Weighted clusters for a Kitaev–Heisenberg-type model on the simplex-decorated square-octagon lattice, K = (−1, −1, −1, −1), J = −0.2

Spins 1/2 with Pauli matrices σ = (X, Y, Z) sit on the infinite square-octagon lattice with every site replaced by a fully connected group of sites, one for each of its bonds. Its 2D cell has twelve sites (A1 to A4, B1 to B8), and A4(0,−1) is A4 shifted by (0,−1) cells. Each cell's 18 bonds form four symmetry classes:
class 1, K₁ = −1: x-bonds A1–B1, A2–B4, A3–B5, A4–B6; y-bonds A1–B2, A2–B7, A3–B3, A4–B8 (making three-site paths)
class 2, K₂ = −1: z-bonds B1–B2, B3–B5, B4–B7, B6–B8 (making dimers)
class 3, K₃ = −1: x-bonds B2–B3, B7–B8; y-bonds B1–B4, B5–B6 (making dimers)
class 4, K₄ = −1: z-bonds A1–A4(0,−1), A2–A3(1,0) (making dimers)
H = Σ K σᵞᵢσᵞⱼ + J Σ σᵢ·σⱼ counts each bond once, with J = −0.2. Here γ is the bond's own axis. Bound the ground-state energy per site, e.

Bounds are rounded outwards (lower ones down, upper ones up). Gaps and percentages come from the printed numbers.

Let k₁, k₂, k₃, k₄ be the means of ⟨σᵞσᵞ⟩ over each class and c₁, c₂, c₃, c₄ those of ⟨σ·σ⟩ over each class. Then e = −(2/3)k₁ − (1/3)k₂ − (1/3)k₃ − (1/6)k₄ − (2/15)c₁ − (1/15)c₂ − (1/15)c₃ − (1/30)c₄. A symmetry that permutes the bonds' axes permutes X, Y and Z with them, by a rotation that includes time reversal if the permutation is odd. One bond is diagonal in Bell states, with levels 1.6, 0.8, −1.2, −1.2. Term by term, e ≥ −(3/2) × 1.2 = −1.8000.

Any state bounds e from above. These repeat a unit along the given cell vectors, perhaps with commuting or disjoint gates on top, so that interval arithmetic can evaluate them on the infinite lattice.
optimized unit | repeated by | e ≤
twelve unentangled spins | (1,0) (0,1) | −0.8 + 10⁻⁶
twelve spins with 18 commuting gates exp(−iθSᶻSᶻ), one a bond, in local axes | (1,0) (0,1) | −0.9601
one 12-site cluster | (1,0) (0,1) | −0.9688
two 12-site clusters joined by four 4-site gates | (1,1) (1,−1) | −0.9704

For Anderson's cluster bound, spread one cell's total couplings, −8 for k₁, −4 for k₂, −4 for k₃, −2 for k₄, −1.6 for c₁, −0.8 for c₂, −0.8 for c₃ and −0.4 for c₄, over the matching terms in a cluster, to make an operator W. Averaged over its symmetry copies, ⟨W⟩ = 12e in the ground state, so e ≥ λ/12 for its lowest eigenvalue λ. The weights can be tuned, and other terms added with weights that cancel over equivalent places, since neither changes that average. These are five of 37 clusters tried with tuned weights, each the best trade-off of bound and simplicity in its size range, except IV, picked as a weaker contrast:
I, B1 with its three neighbours and three further sites: B1, B2, A1, B4, B3, B7, A4(0,−1)
II, B1 with its three neighbours and five further sites: B1, B2, A1, B4, B7, A2, B3, A4(0,−1), B8
III, a class-4 bond with its four neighbours and four further sites: A1, A4(0,−1), B1, B2, B6(0,−1), B8(0,−1), B3, B4, B5(0,−1), B7(0,−1)
IV, a triangle with its three neighbours and five further sites: A1, B1, B2, A4(0,−1), B3, B4, B5, B7, B6, B8, A4
V, a class-1 bond with its three neighbours and seven further sites: A1, B1, B2, A4(0,−1), B4, B7, A2, B8(0,−1), B6(0,−1), B3, B8, B7(0,−1)

The table has certified lower bounds on e, with the number of free weights in brackets. The gap is from a row's best bound to the best trial state's energy, relative to that energy's magnitude, 0.9704.
cluster | sites | bonds by class | equal weights | tuned weights | added pair terms | gap | seconds
I | 7 | 2+2+2+1 | −1.1006 | −1.0276 (6) | −1.0247 (30) | 5.6% | 0.3
II | 9 | 4+2+3+1 | −1.0679 | −1.0118 (12) | −1.0051 (66) | 3.6% | 2
III | 10 | 4+2+4+1 | −1.0067 | none free | none free | 3.7% | <0.1
IV | 11 | 4+4+4+1 | −1.0858 | −1.0228 (8) | −1.0163 (44) | 4.7% | 8
V | 12 | 6+3+4+1 | −1.0616 | −1.0014 (20) | not run | 3.2% | 8
On V, tuned weights close 66% of the gap from −1.0616. The 9 sites of II beat the 11 of IV by 0.0112.

Number the sites of III from 1 to 10. Equal weights put −2 for k₁ on 1–3, 1–4, 2–5, 2–6; −2 for k₂ on 3–4, 5–6; −1 for k₃ on 3–8, 4–7, 5–9, 6–10; −2 for k₄ on 1–2; −0.4 for c₁ on 1–3, 1–4, 2–5, 2–6; −0.4 for c₂ on 3–4, 5–6; −0.2 for c₃ on 3–8, 4–7, 5–9, 6–10; −0.4 for c₄ on 1–2. Interval Cholesky factorization proves W ≥ −12.0804, so e ≥ −1.0067.

The best lower bound is the table's entry for V with tuned weights, whose certificate isn't printed. So −1.0014 ≤ e ≤ −0.9704, which is 0.1704 to 0.2014 below the unentangled state's −0.8. Diagonalizing 12 sites with periods (1,0) (0,1) gives an uncertified −0.9760.
uncertified mean | optimum of cluster V | best trial state | difference × coefficient in e
k₁ | 0.5201 | 0.3202 | 0.1333
k₂ | 0.3844 | 0.7604 | −0.1253
k₃ | 0.6236 | 0.3732 | 0.0835
k₄ | 0.4983 | 0.7915 | −0.0489
c₁ | 0.7322 | 0.8794 | −0.0196
c₂ | 0.8400 | 0.6705 | 0.0113
c₃ | 0.8282 | 0.8705 | −0.0028
c₄ | 0.8016 | 0.8168 | −0.0005
The last column adds up to 0.0310, which is cluster V's gap.

Reusing cluster III, without added terms, at other values of J gives these bounds, beside some of its uncertified means:
J | e ≥ | c₁ | c₂ | c₃ | c₄
−0.8 | −1.8102 | 0.92 | 0.99 | 0.95 | 0.94
−0.6 | −1.5299 | 0.89 | 0.98 | 0.93 | 0.92
−0.4 | −1.2587 | 0.83 | 0.97 | 0.89 | 0.87
0 | −0.8067 | 0.48 | 0.51 | 0.66 | 0.57
0.2 | −0.7030 | 0.35 | −0.43 | 0.45 | −0.24
0.6 | −0.8124 | −0.01 | −1.25 | −0.31 | −1.37
Used as a trial state at another J, the original ground state has energy e + ((2/3)c₁ + (1/3)c₂ + (1/3)c₃ + (1/6)c₄)(J + 0.2), which can't be below that row's bound. Since e ≤ −0.9704, J = 0 gives (2/3)c₁ + (1/3)c₂ + (1/3)c₃ + (1/6)c₄ ≥ (−0.8067 + 0.9704)/0.2 ≥ 0.818 and J = −0.6 gives (2/3)c₁ + (1/3)c₂ + (1/3)c₃ + (1/6)c₄ ≤ (−1.5299 + 0.9704)/(−0.4) ≤ 1.399.